12 repelling beads joined by 11 springs into a star with arms of 1, 1, 1, 2, 2 and 4 springs

Classical beads a to l move in three dimensions. Each of the springs ab, bc, cd, ce, cf, cg, ci, gh, ij, jk, kl has the energy r²/2, and each of the 66 pairs of beads adds 1/r, r being their distance. Springs can cross. Enclose the lowest energy E₀.

Bounds are rounded outwards (lower ones down, upper ones up), the best c down, and energies in other dimensions up. Unless stated otherwise, gaps come from the printed bounds.

For any w > 0, 1/r ≥ m(w) − wr²/2 with m = (3/2)w^(1/3), and equality at w = 1/r³. Giving each pair a weight w leaves Σ m(w) plus a quadratic form in the positions, with the matrix Ω = L − L(w), where L is the springs' graph Laplacian and L(w) that of the weights. So Ω ⪰ 0 proves E₀ ≥ Σ m(w).

Equal weights. The degrees are 1, 2, 6, 1, 1, 1, 2, 1, 2, 2, 2, 1, and det(λ − L) = λ(λ − 1)³(λ² − 3λ + 1)(λ⁶ − 16λ⁵ + 91λ⁴ − 233λ³ + 268λ² − 113λ + 12). Its lowest nonzero root, 0.1574, must cover the eigenvalue 12w of L(w), so w = 0.01311 (rounded down) and E₀ ≥ 23.34.

Paths. There are 11, 20, 17, 9, 7, 2 pairs at graph distances D = 1, 2, 3, 4, 5, 6. Try w = c/D³. By Cauchy–Schwarz a pair's r² is at most D times the sum of r² along a shortest path, so it loads each spring there by c/D², shared equally among such paths. The loads, divided by c, are
ci: 1 + 6/4 + 8/9 + 8/16 + 7/25 + 2/36 = 4.2244
bc cg: 1 + 6/4 + 7/9 + 3/16 + 2/25 + 1/36 = 3.5731
ij: 1 + 2/4 + 7/9 + 8/16 + 7/25 + 2/36 = 3.1133
cd ce cf: 1 + 5/4 + 3/9 + 1/16 + 1/25 = 2.6858
jk: 1 + 2/4 + 2/9 + 6/16 + 7/25 + 2/36 = 2.4328
ab gh: 1 + 1/4 + 5/9 + 2/16 + 1/25 + 1/36 = 1.9983
kl: 1 + 1/4 + 1/9 + 1/16 + 5/25 + 2/36 = 1.6792
Loads up to 1 keep Ω ⪰ 0, so c ≈ 0.2367. The unrounded c gives m ≈ 0.9279, 0.4640, 0.3093, 0.2320, 0.1856, 0.1547 and E₀ ≥ 28.44. Testing Ω directly allows c = 0.3475, for 32.32.

Free weights. E is convex in the Gram matrix of the beads, so its minimum in 11 dimensions is easy to find, and its unrounded distances give the best w, here rounded down.
pairs | D | r | w | m | r in 3D
ab gh | 1 | 1.232 | 0.535 | 1.2177 | 1.23–1.24
bc cg | 1 | 1.693 | 0.206 | 0.8859 | 1.69–1.74
cd ce cf | 1 | 1.380 | 0.38 | 1.0865 | 1.36
ci | 1 | 1.860 | 0.155 | 0.8058 | 1.90
ij | 1 | 1.506 | 0.292 | 0.9951 | 1.51
jk | 1 | 1.342 | 0.413 | 1.1171 | 1.34
kl | 1 | 1.154 | 0.65 | 1.2994 | 1.15
ac ch | 2 | 2.924 | 0.04 | 0.5130 | 2.93–2.98
bd be bf dg eg fg | 2 | 2.320 | 0.08 | 0.6463 | 1.99–3.05
bg | 2 | 2.672 | 0.0524 | 0.5613 | 2.51
bi gi | 2 | 2.993 | 0.0372 | 0.5007 | 2.86–3.59
cj | 2 | 3.366 | 0.0262 | 0.4455 | 3.41
de df ef | 2 | 2.126 | 0.104 | 0.7054 | 1.96–2.71
di ei fi | 2 | 2.477 | 0.0658 | 0.6056 | 2.17–2.35
ik | 2 | 2.848 | 0.0432 | 0.5263 | 2.85
jl | 2 | 2.496 | 0.0643 | 0.6009 | 2.50
ad ae af dh eh fh | 3 | 3.385 | 0.0257 | 0.4427 | 3.01–4.28
ag bh | 3 | 3.720 | 0.0194 | 0.4030 | 3.49–3.55
ai hi | 3 | 4.086 | 0.0146 | 0.3666 | 3.90–4.81
bj gj | 3 | 4.362 | 0.012 | 0.3434 | 4.21–5.08
ck | 3 | 4.708 | 0.00958 | 0.3186 | 4.75
dj ej fj | 3 | 3.818 | 0.0179 | 0.3924 | 3.46–3.68
il | 3 | 4.002 | 0.0156 | 0.3748 | 4.01
ah | 4 | 4.612 | 0.0101 | 0.3242 | 4.33
aj hj | 4 | 5.335 | 0.00658 | 0.2811 | 5.10–6.28
bk gk | 4 | 5.641 | 0.00557 | 0.2659 | 5.48–6.41
cl | 4 | 5.861 | 0.00496 | 0.2558 | 5.90
dk ek fk | 4 | 5.090 | 0.00758 | 0.2947 | 4.72–4.96
ak hk | 5 | 6.541 | 0.00357 | 0.2293 | 6.28–7.60
bl gl | 5 | 6.761 | 0.00323 | 0.2217 | 6.60–7.56
dl el fl | 5 | 6.208 | 0.00418 | 0.2416 | 5.83–6.07
al hl | 6 | 7.615 | 0.00226 | 0.1968 | 7.34–8.74
Ω has the diagonal 0.291, 0.889, 4.172, 0.105, 0.105, 0.105, 0.889, 0.291, 1.193, 1.114, 0.843, 0.242, and exact elimination finds only the positive pivots 0.291, 0.147, 0.544, 0.002, 0.002, 0.002, 0.545, 0.001, 0.252, 0.164, 0.01. So E₀ ≥ 34.98. Weights of 14 digits (0.01 s) give 35.00, and with the best of 150 descents in 3D,
35.00 ≤ E₀ ≤ 35.28.

Relative to the upper bound, the gap is 34% with equal weights, 19% with paths, 8.4% with the best c and 0.79% with free weights. The relaxed optimum spans 5 dimensions (numerically), with Σx² = 65.9, 14.2, 4.34, 2.26, 2.26 along its principal axes. The trial has Σx² = 75.0, 13.6, 3.67. Of the gap, from unrounded values, 0.4% is the quadratic form Ω, and the tangents lose 99.6%, led by the rows of bd (30.3%), de (20.3%) and ad (13.9%). The best energies found in 1D (42.16) and in 2D (35.98) obey the same bound.